Counting the levels of PN²¹⁺ under −18 at R = 0.5

An electron in ℝ³ has H = −½Δ − 15/r_A − 7/r_B in atomic units, with A and B fixed 0.5 apart. How many states, not counting spin, lie below E = −18?

Intervals for energies are rounded outwards (lower ends down, upper ends up). The percentage comes from the printed numbers.

The united atom, of charge 22, has n < 11/3 there, or 1 + 4 + 9 = 14 states. The classical phase space holds 14.8. None of this is a proof.

With ξ = (r_A+r_B)/0.5, η = (r_B−r_A)/0.5 and axial angular momentum ±m, 2r_Ar_B(H + 18) splits into
X = −∂(ξ²−1)∂ + m²/(ξ²−1) + 2.25(ξ²−1) − 11ξ and Y = −∂(1−η²)∂ + m²/(1−η²) + 2.25(1−η²) − 4η.
Its positive prefactor keeps the number of negative directions, so each pair of eigenvalues with αᵢ + βⱼ < 0 is one level under −18, whose united-atom name has l = j+m and n = i+l+1. On Laguerre and Legendre series X and Y are diagonal plus squares. Dropping all squares gives αᵢ ≥ 3(2i+m+1) − m²/4 − 187/9 and βⱼ ≥ l(l+1) − 4. Keeping the squares among the first N and L coefficients raises these floors, and setting the other coefficients to zero gives ceilings. That brackets the number of levels at each m:
N | L | m=0 | m=1 | m=2 | m≥3 | states | time
0 | 0 | 0–14 | 0–8 | 0–3 | 0–1 | 0–38 | 1 ms
2 | 3 | 5–12 | 3–5 | 1 | 0 | 13–24 | 4 ms
3 | 5 | 7–9 | 3 | 1 | 0 | 15–17 | 4 ms
4 | 7 | 7 | 3 | 1 | 0 | 15 | 6 ms

Here are the eigenvalues, each certified to a unit in its last place, and the last β with which each α has a negative sum. All of them grow with m, so the first empty m ends the list.
m = 0: α = −12.63, −7.56, −0.20, 9.58, …; β = −0.69, 4.03, 7.41, 13.28, …. −12.63 pairs up to 7.41 (1sσ to 3dσ); −7.56 pairs up to 7.41 (2sσ to 4dσ); −0.20 pairs up to −0.69 (3sσ).
m = 1: α = −11.9, −4.9, 4.0, …; β = 2.9, 7.5, 13.3, …. −11.9 pairs up to 7.5 (2pπ, 3dπ); −4.9 pairs up to 2.9 (3pπ).
m = 2: α = −10.7, −2.2, …; β = 7.5, 13.5, …. −10.7 pairs up to 7.5 (3dδ).
m = 3: α = −9.3, …; β = 13.8, …. No sum is negative.
That makes exactly 7 + 2×(3 + 1) = 15 states.

Compared with the united atom, 4dσ has sunk below −18. As 15 > 14, merging the nuclei, which does bound the ground state from below, fails for excited ones. The last level in is 4dσ, in [−18.27, −18.26], and the first out is 4fσ, in [−16.87, −16.86]. Phase space was 1.3% too low.

At R = 1, X's last terms become 9(ξ²−1) − 22ξ, and Y's 9(1−η²) − 8η.
m = 0: α = −19.5, −10.1, 3.3, …; β = −1.7, 8.7, 11.5, 17.2, 24.9, …. −19.5 pairs up to 17.2 (1sσ to 4fσ); −10.1 pairs up to 8.7 (2sσ, 3pσ).
m = 1: α = −16.1, −4.3, …; β = 4.7, 12.6, 17.4, …. −16.1 pairs up to 12.6 (2pπ, 3dπ).
m = 2: α = −12.4, 1.3, …; β = 11.4, 18.4, …. −12.4 pairs up to 11.4 (3dδ).
m = 3: α = −8.4, …; β = 18.7, …. No sum is negative.
That makes exactly 6 + 2×(2 + 1) = 12 states. From R = 0.5, the list gains 4fσ but loses 3pπ, 3sσ and 4dσ.

At R = 2, X's last terms become 36(ξ²−1) − 44ξ, and Y's 36(1−η²) − 16η.
m = 0: α = −35.0, −14.1, 11.0, …; β = −3.7, 18.9, 25.3, 35.5, …. −35.0 pairs up to 25.3 (1sσ to 3dσ); −14.1 pairs up to −3.7 (2sσ).
m = 1: α = −25.7, −2.5, …; β = 8.7, 28.9, …. −25.7 pairs up to 8.7 (2pπ).
m = 2: α = −16.2, …; β = 21.1, …. No sum is negative.
That makes exactly 4 + 2×(1) = 6 states. From R = 0.5, the list loses 3dδ, 3dπ, 3pπ, 3pσ, 3sσ and 4dσ.